Quantum Max Cut on a graph with 6 vertices and 6 edges, with weights

On 6 qubits, hᵢⱼ = (1 − SWAPᵢⱼ)/2 projects on a singlet. Bound the top eigenvalue λ of Σ w hᵢⱼ over the 6 edges:
w = 3 on 4–6
w = 2 on 2–3
w = 1 on 1–2, 2–4, 3–4, 4–5

Bounds are rounded outwards (lower ones down, upper ones up). Percentages come from the printed bounds, and the share of λ that the matching achieves is rounded down.

Any state's score bounds λ from below. A maximum cut, {1,3,5,6} | {2,4}, misses 2–4, and scores 8/2 as a product state. Singlets on the matching 2–3, 4–6 leave 1/4 on the other edges, and score 5 + 4/4 = 6.

From above, a star of d edges has Σh ≤ (d+1)/2, so the positive parts of 2⟨h⟩ − 1 form a fractional matching. Its dual, yᵢ + yⱼ ≥ w with y = 3 on {4} and 2 on {2} (0 elsewhere), gives λ ≤ (9 + 5)/2 = 7.

Squares of Hermitian operators are nonnegative, and expand by h² = h and {hᵢⱼ, hᵢₖ} = (hᵢⱼ + hᵢₖ − hⱼₖ)/2.
  (3 − 2(h₁₂ + h₂₃))² = 9 − 6(h₁₂ + h₂₃) − 2h₁₃, weight 4
  (9 − 2h₄₅ − 8h₄₆)² = 81 − 24h₄₅ − 72h₄₆ − 8h₅₆, weight 1
  (3 − 2(h₂₃ + h₂₄ + h₃₄))² = 9 − 6(h₂₃ + h₂₄ + h₃₄), weight 4
The weighted sum is ≥ 0, with constant 4×9 + 81 + 4×9 = 153. Dropping non-edges, each coefficient of −h should reach 24w:
  1–2: 4×6 = 24
  2–3: 2×4×6 = 48
  2–4: 4×6 = 24
  3–4: 4×6 = 24
  4–5: 24
  4–6: 72
So λ ≤ 153/24 = 6.375.

Diagonalization certifies 6.20168 ≤ λ ≤ 6.20169. Measured from the lower end, the stars are 13% off and these squares 2.8%. At level k of a hierarchy, a semidefinite program finds the best sum of squares of degree-k polynomials in Paulis or swaps:
  Pauli level 1 (15 moments): λ ≤ 7.6876, 24% off
  swap level 1 (60 moments): λ ≤ 6.20216, 0.0077% off
  Pauli level 2 (60 moments): λ ≤ 6.20175, 0.0011% off
  swap level 2 (75 moments, 0.3 s): λ ≤ 6.20169, <0.001% off

Total spin 3 scores 0. For each lower total spin S, the top eigenvalue, and its bound from swap level 1 with ⟨hS²⟩ = S(S+1)⟨h⟩ imposed:
  S = 2, irrep [5,1], dimension 6 − 1 = 5: 4.092; bound 4.092
  S = 1, irrep [4,2], dimension 15 − 6 = 9: 6.202; bound 6.202
  S = 0, irrep [3,3], dimension 20 − 15 = 5: 6.184; bound 6.184
Only S = 1 has a bound reaching λ.

By the printed squares alone, the matching achieves 6/6.375 ≥ 94.1% of λ.